Sturmian bounds for Li₄He₂H₂¹⁷⁺ as a piece of the diamond lattice

Nuclei 1–8, of charges 3, 3, 2, 1, 1, 2, 3, 3, are fixed at (0,0,2), (1,1,1), (1,3,3), (2,2,2), (3,3,1), (4,2,0), (4,4,2) and (5,5,1), in units of 0.5/√3. An electron in ℝ³, at distances r₁, …, r₈ from them, has H = −½Δ − 3/r₁ − 3/r₂ − 2/r₃ − 1/r₄ − 1/r₅ − 2/r₆ − 3/r₇ − 3/r₈ in atomic units. We enclose its ground energy E.

Bounds are rounded outwards (lower ones down, upper ones up), and the ratios Mv/v up for E's lower bound and down for its upper one. Gaps and percentages of −E come from the printed bounds.

The point group Ci makes the sites within {1,8}, {2,7}, {3,6} and {4,5} equivalent. The table gives the distances Rᵢⱼ, the potential of the other charges Zⱼ, and ⟨H⟩ (rounded up) in each nucleus's own 1s orbital. Distances, overlaps and matrices are shown rounded, but used unrounded.
site | to 1 | to 2 | to 3 | to 4 | to 5 | to 6 | to 7 | to 8 | Σ Zⱼ/Rᵢⱼ | 1s energy
1 | 0 | 0.5 | 0.957 | 0.816 | 1.26 | 1.41 | 1.63 | 2.06 | 14.8 | −18.5
2 | 0.5 | 0 | 0.816 | 0.5 | 0.816 | 0.957 | 1.26 | 1.63 | 18.0 | −21.3
3 | 0.957 | 0.816 | 0 | 0.5 | 0.816 | 1.26 | 0.957 | 1.41 | 16.9 | −17.3
4 | 0.816 | 0.5 | 0.5 | 0 | 0.5 | 0.816 | 0.816 | 1.26 | 24.2 | −14.1
Site 2 gives E ≤ −21.3, and merging all 18 units of charge gives E ≥ −162.

In the inner product of −½Δ + k²/2, k/rᵢ = Σₙ Pᵢₙ/n, where Pᵢₙ projects on the n² Sturmians of shell n about site i (hydrogen orbitals, all with exponent k). So H ≥ −k²/2 exactly when K = Σ ZᵢPᵢₙ/n is at most k (Birman–Schwinger). Past shell N, replacing 1/n by 1/(N+1) raises K and gives a lower bound on E, while replacing it by 0 gives an upper bound. As Σₙ Pᵢₙ = 1, either leaves a finite matrix.

For N = 1, K ≤ 9 + ½Σ ZᵢPᵢ₁, and that sum's nonzero eigenvalues are those of Mᵢⱼ = S(Rᵢⱼ)Zⱼ, with the overlap S(R) = (1+kR)e^(−kR). For a positive v, the top one lies between the least and greatest (Mv)ᵢ/vᵢ (Collatz–Wielandt). At k = 10.7, S(0.5) = 0.030, S(0.816) = 0.0016 and the rest are under 0.0005. Here are M, with its columns summed over equivalent sites, and a v:
M | 1,8 | 2,7 | 3,6 | 4,5 | v | Mv/v
1 | 3.000 | 0.090 | 0.001 | 0.002 | 1 | 3.093
2 | 0.090 | 3.000 | 0.004 | 0.032 | 1 | 3.127
3 | 0.001 | 0.006 | 2.000 | 0.032 | 1 | 2.039
4 | 0.005 | 0.095 | 0.063 | 1.030 | 1 | 1.194
So K ≤ 9 + 3.127/2 ≤ 10.7, and E ≥ −57.245.
For the upper bound, K ≥ Σ ZᵢPᵢ₁. At k = 4.4, S(0.5) = 0.355, S(0.816) = 0.126, S(0.957) = 0.077, S(1.26) = 0.026, S(1.41) = 0.014, S(1.63) = 0.0062 and S(2.06) = 0.0012. Here are M, with its columns summed over equivalent sites, and a v:
M | 1,8 | 2,7 | 3,6 | 4,5 | v | Mv/v
1 | 3.003 | 1.082 | 0.183 | 0.152 | 5 | 4.497
2 | 1.082 | 3.077 | 0.407 | 0.481 | 6 | 4.435
3 | 0.275 | 0.611 | 2.052 | 0.481 | 2 | 5.532
4 | 0.457 | 1.443 | 0.962 | 1.355 | 4 | 4.570
So K reaches 4.435 ≥ 4.4, and E ≤ −9.68.

More shells, with k tuned, give these bounds in interval arithmetic. Only functions invariant under Ci are needed, as the ground state is positive.
N | functions | tail 18/(N+1) | lower | upper | gap/(−E) | time
1 | 4 | 9 | −55.7 | −9.9 | 196% | 20 ms
2 | 20 | 6 | −34.1 | −14.3 | 85% | 20 ms
3 | 56 | 9/2 | −27.3 | −18.0 | 40% | 20 ms
4 | 120 | 18/5 | −24.9 | −20.6 | 18% | 40 ms
6 | 364 | 18/7 | −23.8 | −22.7 | 4.7% | 0.1 s
8 | 816 | 2 | −23.54 | −23.21 | 1.4% | 0.7 s
10 | 1540 | 18/11 | −23.49 | −23.34 | 0.64% | 5.0 s
From N = 6 to 10 the gap falls like N^−3.9. The upper bound passes site 2's −21.3 by N = 6. An uncertified Ritz calculation in 434 Gaussians gives −23.44.

A cut only misprices the weight beyond it. Here, uncertified, are the N = 10 trial state's weights ⟨Pᵢₙ⟩ in percent, the Gaussians' ⟨1/rᵢ⟩ = −∂E/∂Zᵢ, and the same derivative of the N = 2 lower bound.
site | n=1 | 2 | 3 | 4 | 5 | n>5 | ⟨1/rᵢ⟩ | at N=2
1 | 5.7 | 12.5 | 18.8 | 16.8 | 13.0 | 33.2 | 1.25 | 3.73
2 | 21.9 | 20.9 | 16.7 | 14.9 | 11.4 | 14.2 | 1.94 | 3.94
3 | 4.6 | 16.0 | 29.8 | 27.2 | 13.7 | 8.7 | 1.37 | 2.48
4 | 19.6 | 32.7 | 25.1 | 13.8 | 5.1 | 3.7 | 2.02 | 2.56
So ⟨−½Δ⟩ ≈ −23.44 + 6×1.25 + 6×1.94 + 4×1.37 + 2×2.02 ≈ 5.2. Cutting only some sites from 8 shells to 2 drops the lower bound from −23.54 to −26.35 for {1,8} (12% of −E), −25.36 for {2,7} (7.8%), −24.94 for {3,6} (6.0%) and −23.85 for {4,5} (1.3%).

Changing the charge of {3,6}, at N = 8:
charge | E
0.5 | [−19.69, −19.29]
1 | [−20.93, −20.55]
1.5 | [−22.21, −21.86]
2 | [−23.54, −23.21]
2.5 | [−24.94, −24.62]
3 | [−26.41, −26.10]
E is concave in it, with slope −2⟨1/r₃⟩. So the chords from 2 to 0.5 and 3 prove 1.1 ≤ ⟨1/r₃⟩ ≤ 1.60.